Ground-space overlaps and the gap of a 5-state chain with a matrix-product ground state

On an infinite chain with the states |0⟩, |1⟩, |2⟩, |3⟩, |4⟩, Ω has amplitudes ⋯A(s₁)A(s₂)⋯, where
A(0) = [[0,2,0], [0,0,−1], [−1,0,0]]
A(1) = [[0,0,1], [1,0,0], [0,1,0]]
A(2) = [[1,0,0], [0,1,0], [0,0,1]]
A(3) = [[1,0,0], [0,−1,0], [0,0,−2]]
A(4) = [[0,0,1], [2,0,0], [0,−1,0]]
In H = Σhᵢ, each h projects 2 adjacent sites on the kernel of their density matrix in Ω. Bound the bulk gap Δ.

All bounds are rounded outwards (lower ones down, upper ones up). Percentages come from the printed bounds.

The entries of A(s₁)A(s₂) give the 2-site states that occur in Ω:
(1,1): 2|01⟩ + 4|04⟩ − |10⟩ + |22⟩ + |23⟩ + |32⟩ + |33⟩ − |40⟩
(1,2): 2|02⟩ − 2|03⟩ + |11⟩ − |14⟩ + 2|20⟩ + 2|30⟩ + |41⟩ − |44⟩
(1,3): −2|00⟩ + |12⟩ − 2|13⟩ + |21⟩ + |24⟩ + |31⟩ + |34⟩ + |42⟩ − 2|43⟩
(2,1): |00⟩ + |12⟩ + |13⟩ + |21⟩ + 2|24⟩ − |31⟩ − 2|34⟩ + 2|42⟩ + 2|43⟩
(2,2): −|01⟩ + |04⟩ + 2|10⟩ + |22⟩ − |23⟩ − |32⟩ + |33⟩ + 4|40⟩
(2,3): −|02⟩ + 2|03⟩ + |11⟩ + |14⟩ − |20⟩ + |30⟩ + 2|41⟩ + 2|44⟩
(3,1): −|02⟩ − |03⟩ + |11⟩ + 2|14⟩ − |20⟩ + 2|30⟩ − |41⟩ − 2|44⟩
(3,2): −2|00⟩ + |12⟩ − |13⟩ + |21⟩ − |24⟩ − 2|31⟩ + 2|34⟩ − |42⟩ + |43⟩
(3,3): −|01⟩ − |04⟩ − |10⟩ + |22⟩ − 2|23⟩ − 2|32⟩ + 4|33⟩ + |40⟩
They span 9 of 25 dimensions. Products of length 2 span all 3×3 matrices and 3 sites have exactly 9 zero-energy states. So on any longer stretch those differ only by their end indices, and Ω is the infinite chain's only one.

Lower bounds. Let εₘ be the least nonzero level of m consecutive terms with open ends. Terms more than 1 apart commute, so their products are ≥ 0, and ‖h‖ ≤ 1. Squaring the block and adding its translates, as Knabe did, then gives Δ ≥ (mεₘ − 1)/(m − 1), which no length below makes positive. A semidefinite program also finds a γ for which H² − γH splits into positive m-term pieces and positive distant products, so Δ ≥ γ.
m | largest matrix | εₘ ≥ | unknowns in the program | γ | seconds
2 | 42 | 0.0523 | 51 | fails (≈ −0.61) | 0.06
3 | 209 | 0.0960 | 2301 | 0.0388 | 7

The transfer map E(X) = ΣA(s)XA(s)ᵀ is [[2,4,2], [5,2,1], [1,2,5]] on X₁₁,X₂₂,X₃₃ and [[0,−2,3], [−1,3,1], [−2,0,−1]] on X₁₂,X₂₃,X₃₁ (likewise transposed). From (x − 8)(x² − x − 8)(x³ − 2x² + x − 24)² = 0 its top eigenvalue is λ = 8, with left eigenvector L = diag(1, 1, 1) and right R = diag(1, 1, 1). The next in modulus is 3.59, so the correlation length is 1.25.

Inner products of n-site ground states are entries of Eⁿ, here block by block:
E²: [[26,20,18], [21,26,17], [17,18,29]]; [[−4,−6,−5], [−5,11,−1], [2,4,−5]]
E³: [[170,180,162], [189,170,153], [153,162,197]]; [[16,−10,−13], [−9,43,−3], [6,8,15]]
They fix δ = ‖G_XY G_YZ − G_XYZ‖, where G projects on the zero-energy states of adjacent stretches X, Y, Z. Following Fannes, Nachtergaele and Werner, cover the chain by blocks XY of m terms, s = |X| = |Z| sites apart. Each is at least εₘ(1 − G), and those projectors add up to an operator with gap at least 1 − 2δ. Averaging over the s placements gives Δ ≥ (s/m)εₘ(1 − 2δ):
2+1+2 sites: δ ≤ 0.643, no bound
2+2+2 sites: δ ≤ 0.25, Δ ≥ (2/3)·0.0960·0.5 ≥ 0.0320
Nachtergaele's martingale method instead sorts an excitation by the leftmost site Z at which it leaves the ground space. If YZ has n sites and m terms, X is infinite and δ√n < 1, then Δ ≥ εₘ(1 − δ√n)²/m:
∞+2+1 sites: δ ≤ 0.296, δ√3 ≤ 0.513, Δ ≥ 0.0523·0.487²/2 ≥ 0.00620
∞+3+1 sites: δ ≤ 0.129, δ√4 ≤ 0.258, Δ ≥ 0.0960·0.742²/3 ≥ 0.0176

One site has density matrix [[6,0,0,0,0], [0,3,0,0,2], [0,0,3,−2,0], [0,0,−2,6,0], [0,2,0,0,6]]/24. A single mode Σₓe^(ikx)(Oₓ − ⟨O⟩)Ω is orthogonal to Ω, so Δ is at most its energy f/S, where f and S are the Fourier sums over all x of ⟨O₀†HOₓ⟩ and of the connected Cₓ = ⟨O₀†Oₓ⟩. The 9 best distinct bounds from the |s⟩⟨t|, with k the best multiple of π/2 or π/3 for each O:
O | ⟨O⟩ | C₀, C₁, C₂ | f | k | S | Δ ≤
|0⟩⟨0| | 1/4 | 3/16, −1/64, 7/512 | 0.1926 + 0.01157 cos k | π | 1/4 | 0.725
|0⟩⟨1| | 0 | 1/8, −1/64, −1/192 | 0.1203 − 0.02667 cos k | π/2 | 0.1342 | 0.897
|0⟩⟨2| | 0 | 1/8, 1/32, 7/1536 | 0.12033 + 0.034270 cos k | 0 | 303/1472 | 0.752
|3⟩⟨1| | 0 | 1/8, −1/192, 1/96 | 0.1251 − 0.008496 cos k | 0 | 623/4416 | 0.827
|3⟩⟨2| | −1/12 | 17/144, 7/288, 13/4608 | 0.1251 + 0.03448 cos k | 0 | 35/192 | 0.876
|3⟩⟨3| | 1/4 | 3/16, 1/32, 7/512 | 0.2102 − 0.03411 cos k | 0 | 19/64 | 0.594
|4⟩⟨0| | 0 | 1/4, −1/192, −1/64 | 0.24677 − 0.021779 cos k | π/2 | 0.28141 | 0.877
|4⟩⟨2| | 0 | 1/8, 1/32, 3/512 | 0.1189 + 0.01441 cos k | 0 | 301/1472 | 0.652
|4⟩⟨4| | 1/4 | 3/16, −1/64, 1/128 | 0.2116 − 0.002058 cos k | π | 61/256 | 0.897
Optimizing a plane wave of one tensor that replaces the A's on 1, 2, 3 sites (36, 180, 900 parameters, 6 s) gives Δ ≤ 0.150, 0.116, 0.113 at k = 0.

So 0.0388 ≤ Δ ≤ 0.113, a width of 66% of the upper bound. Overlapping blocks reach 28% of the upper bound, and the martingale method 16%.